Magnetization steps of spins 1 on a 16-site fragment of the body-centred cubic lattice

All 16 sites have spin s = 1. H = Σ J Sᵢ·Sⱼ over 28 bonds:
J = 1 on 1–3, 1–4, 2–5, 2–6, 3–7, 3–8, 3–9, 4–7, 4–9, 5–8, 5–10, 6–8, 6–9, 6–10, 7–11, 7–12, 8–11, 8–13, 8–14, 9–11, 9–12, 9–14, 10–13, 10–14, 11–15, 12–15, 13–16, 14–16
Bound the lowest energy E(S) of each total spin. With M the total Sᶻ, which M are provably the ground state's in H − hM?

Bounds on E(S) are rounded outwards (lower ones down, upper ones up), and the largest ε is rounded up. Gaps, steps and percentages come from the printed numbers.

The polarized state has E(16) = 28×1 = 28. A magnon Σ uᵢS⁻ᵢ lowers this by ε if εuᵢ = Σⱼ J sⱼ(uᵢ − uⱼ). Here Σⱼ J sⱼ is 2 on {1,2,15,16}, 4 on {3,6,7,10,11,14}, 3 on {4,5,12,13} and 6 on {8,9}, which leads to ε(ε³ − 9ε² + 24ε − 17)²(ε⁴ − 19ε³ + 124ε² − 335ε + 320)(ε⁵ − 19ε⁴ + 132ε³ − 407ε² + 528ε − 192) = 0. The largest ε is the top root of ε⁴ − 19ε³ + 124ε² − 335ε + 320, just under 8.6383. With each spin split into 2s spins 1/2, magnons are bosons whose hard cores and SᶻSᶻ repulsion (J > 0) only raise the energy, so E(16 − k) ≥ 28 − 8.6383k, and ε is the saturation field.

For S = 14, split H − 8.2M into solvable pieces, whose minima add up to a lower bound. S(A) sums the spins on the sites A, and a ⊗ b → c gives the sizes of two spins and of their sum. M′ is a piece's own M:
  0.4 S₁·S₃ − 0.8M′ is least at 1 ⊗ 1 → 1: 0.4×(−1) − 0.8×1 = −1.2; likewise S₂·S₆, S₁₁·S₁₅ and S₁₄·S₁₆
  S₁·S₄ − 2M′ is least at 1 ⊗ 1 → 1: −1 − 2×1 = −3; likewise S₂·S₅, S₁₂·S₁₅ and S₁₃·S₁₆
  0.4 S₃·S₇ − 0.8M′ is least at 1 ⊗ 1 → 1: 0.4×(−1) − 0.8×1 = −1.2; likewise S₆·S₁₀, S₇·S₁₁ and S₁₀·S₁₄
  0.6 S₃·S(1,7) − 1.8M′ is least at 1 ⊗ 2 → 2: 0.6×(−1) − 1.8×2 = −4.2; likewise S₆·S(2,10), S₁₁·S(7,15) and S₁₄·S(10,16)
  S₇·S(4,12) − 3M′ is least at 1 ⊗ 2 → 2: −1 − 3×2 = −7; likewise S₁₀·S(5,13)
  S₈·S(5,13) − 3M′ is least at 1 ⊗ 2 → 2: −1 − 3×2 = −7; likewise S₉·S(4,12)
  0.1 S(8,9)·S(3,6,11) − 0.4M′ is least at 2 ⊗ 3 → 3: 0.1×(−3) − 0.4×3 = −1.5; likewise S(8,9)·S(3,6,14), S(8,9)·S(3,11,14) and S(8,9)·S(6,11,14)
  0.7 S(8,9)·S(3,6,11,14) − 3.6M′ is least at 2 ⊗ 4 → 5: 0.7×2 − 3.6×5 = −16.6
Bonds in several pieces get their full J: 0.6 + 0.4 = 1 on 1–3, 3–7; 0.7 + 3×0.1 = 1 on 3–8, 3–9 (and bonds equivalent by symmetry). The pieces' fields total 2 + 1.8 + 0.8 = 4.6 on 1, 2, 15, 16; 3.6 + 1.8 + 2×0.8 + 3×0.4 = 8.2 on 3, 6, 11, 14; 2×3 + 2 = 8 on 4, 5, 12, 13; 3 + 2×1.8 + 2×0.8 = 8.2 on 7, 10; 3.6 + 3 + 4×0.4 = 8.2 on 8, 9. The field missing on single spins costs at most 4×3.6×1 + 4×0.2×1 = 15.2. The sum is −4×1.2 − 4×3 − 4×1.2 − 4×4.2 − 2×7 − 2×7 − 4×1.5 − 16.6 − 15.2 = −104.2, so at M = S, E(S) ≥ −104.2 + 8.2S.

A moment bound minimizes ⟨H⟩ requiring only ⟨O†O⟩ ≥ 0 for spin polynomials O of a given degree, and that S² acts as S(S+1) in the moments used. From degree 2 it also uses two facts about a sector's lowest state: ⟨[H, Sᵢ·Sⱼ×Sₖ]⟩ = 0, and ⟨[O, [H, O]]⟩ ≥ 0 for O = Σ c Sᵢ·Sⱼ. At S = 14 the sizes are 31 (<0.1 s) and 1283 (4 s) moments. Certified bounds on E(S), with the pieces retuned for each S:
S | multiplets | magnons ≥ | pieces ≥ | degree 1 ≥ | degree 2 ≥ | trial ≤
15 | 15 | 19.361 | 19.076 | −9.911 | 19.251 | 19.362
14 | 120 | 10.723 | 10.666 | −16.229 | 11.386 | 11.583
13 | 664 | 2.085 | 2.687 | −21.961 | 4.364 | 4.642
12 | 2820 | −6.554 | −4.400 | −27.146 | −1.866 | −1.514
11 | 9708 | −15.192 | −10.800 | −31.822 | −7.365 | −6.955
10 | 28,000 | −23.830 | −16.106 | −36.020 | −12.213 | −11.765
9 | 69,120 | −32.469 | −21.000 | −39.770 | −16.465 | −15.980
8 | 148,122 | −41.107 | −25.000 | −43.095 | −20.164 | −19.656
7 | 278,070 | −49.745 | −28.572 | −46.015 | −23.359 | −22.844
6 | 459,576 | −58.383 | −31.000 | −48.544 | −26.105 | −25.610
5 | 669,240 | −67.022 | −33.000 | −50.693 | −28.435 | −27.979
4 | 854,880 | −75.660 | −34.667 | −52.472 | −30.367 | −29.964
3 | 945,504 | −84.298 | −36.000 | −53.888 | −31.906 | −31.570
2 | 877,320 | −92.937 | −36.000 | −54.946 | −33.051 | −32.796
1 | 625,992 | −101.575 | −36.000 | −55.649 | −33.804 | −33.628
0 | 227,475 | −110.213 | −36.000 | −56.001 | −34.161 | −34.052

Relative to the spectrum's width, about 28 + 34.052 = 62.052, the worst gaps to the trial energies are 123% for magnons (at S = 0), 9.2% for pieces (at S = 7), 47% for degree 1 (at S = 15) and 0.83% for degree 2 (at S = 7).

M = S is lowest wherever its trial energy − hS is below the lower bound − hS′ of every other spin S′. That proves these steps below saturation:
  M = 0 between h = 0 and −33.804 + 34.052 = 0.248
  M = 1 between h = −33.628 + 34.161 = 0.533 and −33.051 + 33.628 = 0.577
  M = 12 between h = −1.514 + 7.365 = 5.851 and 4.364 + 1.514 = 5.878
  M = 13 between h = 4.642 + 1.866 = 6.508 and 11.386 − 4.642 = 6.744
  M = 14 between h = 11.583 − 4.364 = 7.219 and 19.361 − 11.583 = 7.778
  M = 15 between h = 19.362 − 11.386 = 7.976 and 28 − 19.362 = 8.638
The widest of these, at 15/16 of the full M, spans 7.7% of the saturation field. The table leaves M = 2, 3, 4, 5, 6, 7, 8, 9, 10 and 11 undecided. The graph is bipartite, so Lieb–Mattis gives S = 0 at h = 0 without any numerics.